The least kinetic energy at given moments

A state of a particle in five dimensions has ⟨1/r²⟩ = 104/129, ⟨1/r⟩ = 34/43, ⟨r⟩ = 265/172 and ⟨r²⟩ = 120/43. Bound the least possible value T of ‖∇ψ‖² for such a state, with ‖ψ‖ = 1.

Bounds are rounded outwards (lower ones down, upper ones up). Gaps and percentages come from the rounded numbers as printed.

Every real W(r) gives T ≥ ⟨div W − W²⟩, where div W = W′ + 4W/r. For W = ΣaᵢWᵢ that is a·b − a·Ma, with bᵢ = ⟨div Wᵢ⟩ and Mᵢⱼ = ⟨WᵢWⱼ⟩, and it is largest at Ma = b/2.

Take W₁ = 1:
  b₁ = ⟨4/r⟩ = 136/43
  M₁₁ = 1
The best field is W = 68/43, so T ≥ ((68/43)·(136/43))/2 = 4624/1849 > 2.500811.

Add W₂ = r:
  b₂ = 5
  M₁₂ = ⟨r⟩ = 265/172
  M₂₂ = ⟨r²⟩ = 120/43
The best field is W = 376r/2467 + 3322/2467, so T ≥ ((3322/2467)·(136/43) + (376/2467)·5)/2 > 2.510496.

Add W₃ = 1/r:
  b₃ = ⟨3/r²⟩ = 104/43
  M₁₃ = ⟨1/r⟩ = 34/43
  M₂₃ = 1
  M₃₃ = ⟨1/r²⟩ = 104/129
The best field is W = 1208r/13283 + 20378/13283 − 1560/(13283r), so T ≥ ((20378/13283)·(136/43) + (1208/13283)·5 − (1560/13283)·(104/43))/2 > 2.511417.

The given moments are those of ψ = (1 + r)φ with φ = e^(−2r), as follows from ⟨rⁿ⁺¹⟩/⟨rⁿ⟩ = (n + 5)/4 under φ². In those averages
  norm = ⟨r² + 2r + 1⟩ = 15/8 + 5/2 + 1 = 43/8
  kinetic = ⟨4r² + 4r + 1⟩ = 15/2 + 5 + 1 = 27/2
so T ≤ (27/2)/(43/8) = 108/43 < 2.511628.

So 2.511417 ≤ T ≤ 2.511628, a gap of 0.0084% of the upper bound. The successive lower bounds 2.500811, 2.510496 and 2.511417 reach 99.57%, 99.955% and 99.9916% of it.